Casimir bounds for Ni₄Cr as a square pyramid

Sites 1, 2, 3, 4 are Ni²⁺ (s = 1); site 5 is Cr³⁺ (s = 3/2). H = Σ J Sᵢ·Sⱼ over 8 bonds (model values, cm⁻¹):
J = 8 on 1–2, 1–4, 1–5, 2–3, 2–5, 3–4, 3–5, 4–5
Bound E₀, the lowest of its 324 energies, by splitting H into solvable pieces.

Bounds are rounded outwards (lower ones down, upper ones up). Gaps come from the printed bounds.

If H is a sum of pieces, E₀ is at least the sum of their lowest eigenvalues. S(A) sums the spins on the sites A, so S(A)² = Σ s(s+1) + 2Σ Sᵢ·Sⱼ. Two such spins of sizes a and b, coupled to c (written a ⊗ b → c), have S(A)·S(B) = [c(c+1) − a(a+1) − b(b+1)]/2. Images are under the 8 symmetries generated by (2 4) and (1 2)(3 4).

Minimizing each bond, E₀ ≥ −4×8×1×(1 + 1) − 4×8×1×(3/2 + 1) = −144. That would need S₅·S(1,2,3,4) = −4×2.5 = −10, below its minimum −7.5.

A star is a site with some of its neighbours. A linear program shares the couplings among stars:
  4 S₅·S(1,2,3,4) ≥ −4×(3/2)×(4 + 1) = −30
  4 S₁·S(2,4,5) ≥ −4×1×(7/2 + 1) = −18; likewise S₂·S(1,3,5), S₃·S(2,4,5) and S₄·S(1,3,5)
Pairs in several pieces get their full J: 2×4 = 8 on 1–2, 1–5 (and pairs equivalent by symmetry). So E₀ ≥ −30 − 4×18 = −102. No weights do better: ⟨Sᵢ·Sⱼ⟩ = −1.3125 on 1–2, 1–4, 2–3, 3–4; −1.875 on 1–5, 2–5, 3–5, 4–5 obeys all such inequalities at this energy. But it makes S(1,2,5)² = 7.75 + 2×(−1.3125 − 2×1.875) = −2.375, below its minimum 0.75.

Adding triangles:
  2 S₁·S(2,4) ≥ −2×1×(2 + 1) = −6; likewise S₂·S(1,3), S₃·S(2,4) and S₄·S(1,3)
  2 S(1,2,5)² ≥ 2×(1/2)×(3/2) = 1.5; likewise S(1,4,5)², S(2,3,5)² and S(3,4,5)²
Pairs in several pieces get their full J: 4 + 2×2 = 8 on 1–2; 2×4 = 8 on 1–5 (and pairs equivalent by symmetry). Subtract the squares' s(s+1) terms, 16×2 + 8×3.75 = 62. So E₀ ≥ −4×6 + 4×1.5 − 62 = −80. Bicliques such as S(1,3)·S(2,4,5) gain nothing.

S(A)², S(B)² and S(A)·S(B) commute, so mixed pieces are solvable too, bonded or not:
  4 S(1,3)·S(2,4,5) − 2 S(1,3)² + 2 S(2,4,5)² is least at 2 ⊗ 5/2 → 1/2: 4×(−7) − 2×6 + 2×8.75 = −22.5 [2 images]
Pairs in several pieces get their full J: 2×4 = 8 on 1–2, 1–5; 4 − 4 = 0 on 1–3 (and pairs equivalent by symmetry). Subtract the squares' s(s+1) terms, 4×3.75 = 15. So E₀ ≥ −2×22.5 − 15 = −60.

Any state's mean energy bounds E₀ from above. A collinear state with 2, 4 down frustrates 1–5, 3–5 and gives −2×12 − 4×8 + 2×12 = −32. In a coupled state Sᵢ acts as gᵢS(A) (projection theorem), with g = 1 at first. Joining A to B adds the energy K times the product S(A)·S(B), where K = Σ J gᵢgⱼ over the bonds between them:
  Align S(1,3) to 2: g = 1/2.
  Align S(2,4) to 2: g = 1/2.
  S(2,4) with S₅, 2 ⊗ 3/2 → 5/2: product (8.75 − 6 − 3.75)/2 = −0.5, K = 2×8×(1/2) = 8, energy −4; g scales by (6 − 0.5)/8.75 = 22/35 and 13/35.
  S(1,3) with S(2,4,5), 2 ⊗ 5/2 → 1/2: product (0.75 − 6 − 8.75)/2 = −7, K = 4×8×(11/35)×(1/2) + 2×8×(13/35)×(1/2) = 8, energy −56.
So E₀ ≤ −4 − 56 = −60, with S = 1/2.

method | certified E₀ | relative gap to −60.000
8 bonds | ≥ −144.000 | 140%
+ 27 stars | ≥ −102.000 | 70%
+ 4 triangles | ≥ −80.000 | 33%
+ 7 bicliques | ≥ −80.000 | 33%
2 pieces as above | ≥ −60.000 | 0
SDP, ⟨O†O⟩ ≥ 0 for O linear in the spins (3 moments, <0.1 s) | ≥ −79.001 | 32%
SDP, O quadratic (16 moments, <0.1 s) | ≥ −63.001 | 5.0%
collinear | ≤ −32.000 | 47%
coupled | ≤ −60.000 | 0

The bounds meet: E₀ = −60 cm⁻¹ exactly, and the coupled state minimizes every piece of the last split at once.